Two bosons on a ring with a barrier

Two bosons (ħ = m = 1) move in the continuum on a ring of circumference 6, with −3 ≤ x ≤ 3, in the potential v(x) = 0.2χ[−0.25, 0.25], where χ is 1 on its interval and 0 elsewhere. They have the softened dipolar repulsion w(r) = 2/(r² + 0.5625)^(3/2) along the chord r = (6/π)|sin(πΔx/6)|. E is the lowest level without flux. What does a flux Φ of half a quantum do?

Bounds, including those on w and one-particle levels, are rounded outwards (lower ones down, upper ones up). Gaps come from the printed numbers.

The lowest one-particle levels are:
Φ | orbital | free wavenumber | energy to first order in v | certified at least
0 | 1 | 0 | 0 + 0.017 | 0.015
0 | 2, 3 | ±(1/3)π | 0.548 + 0.017 ± 0.016 | 0.549, 0.580
½ | 1, 2 | ±(1/6)π | 0.137 + 0.017 ± 0.016 | 0.137, 0.168
Dropping w gives E ≥ 2 × 0.015 = 0.030, and w ≥ w(6/π) ≥ 0.231 raises that to 0.261.

A preliminary trial state gives E ≤ 0.68. Bazley's inequality w ≥ P[P(w + c)⁻¹P]⁻¹P − c holds for any projection P and shift c > 0. If P keeps the orbital products with energy under the cutoff 0.68 + c, all others stay at or above 0.68, and a finite matrix gives the bound. For the orbitals (1,1) alone, ⟨w⟩ ≈ 1.253 would become 1/1.105 − 0.3 ≈ 0.605 at c = 0.3. The cutoff 0.98 keeps (1,1), (1,2) and (1,3), where 1/(w + 0.3) ≈ [[1.105, 0, −0.048], [0, 0.675, 0], [−0.048, 0, 0.691]]. From unrounded entries and orbital energies, H becomes [[0.639, 0, 0.063], [0, 1.745, 0], [0.063, 0, 1.748]], which gives 0.635. The final trial state's main configurations in the first eight orbitals have these uncertified weights.
orbitals | energy | in that matrix's lowest state | in the final trial state
(1,1) | 2 × 0.015 = 0.030 | 0.9968 | 0.7860
(2,2) | 2 × 0.549 = 1.098 | left out | 0.1140
(3,3) | 2 × 0.580 = 1.160 | left out | 0.0969
(1,3) | 0.015 + 0.580 = 0.595 | 0.0032 | 0.0029
all others | – | under 0.0005 | 0.0002

Rayleigh–Ritz gives upper bounds, and gaps are relative to w's effect, 0.650.
c | cutoff | states | lower | upper | gap | time
0.3 | 0.98 | 3 | 0.63 | 1.28 | 100% | 20 ms
3 | 3.68 | 12 | 0.6794 | 0.6812 | 0.28% | 20 ms
10 | 10.68 | 34 | 0.6797738 | 0.6797793 | 0.00085% | 20 ms
At the fixed cutoff 3.68, c = 0.15 gives 0.67470, c = 1.5 gives 0.67846, c = 3 gives 0.67945 and c = 3.3 gives only the omitted states' 3.68 − 3.3 = 0.38. Altogether 0.6797738 ≤ E ≤ 0.6797793.

The same method encloses the other state.
state | bound without w | main orbitals and weight | lower | upper | minus E
lowest level at Φ = ½ | 0.274 | (1,1), 41% | 0.9362797 | 0.9362845 | [0.2565004, 0.2565107]
The flux raises the ground state by between 0.2565004 and 0.2565107.

Other repulsions give:
w | ground state at Φ = 0 | at Φ = ½ | shift
0.2/(r² + 0.5625)^(3/2) | [0.14403, 0.14405] | [0.40605, 0.40606] | [0.26200, 0.26203]
0.5/(r² + 0.5625)^(3/2) | [0.27787, 0.27788] | [0.54070, 0.54071] | [0.26282, 0.26284]
1/(r² + 0.5625)^(3/2) | [0.44254, 0.44256] | [0.70239, 0.70240] | [0.25983, 0.25986]
3/(r² + 0.5625)^(3/2) | [0.87284, 0.87286] | [1.12781, 1.12782] | [0.25495, 0.25498]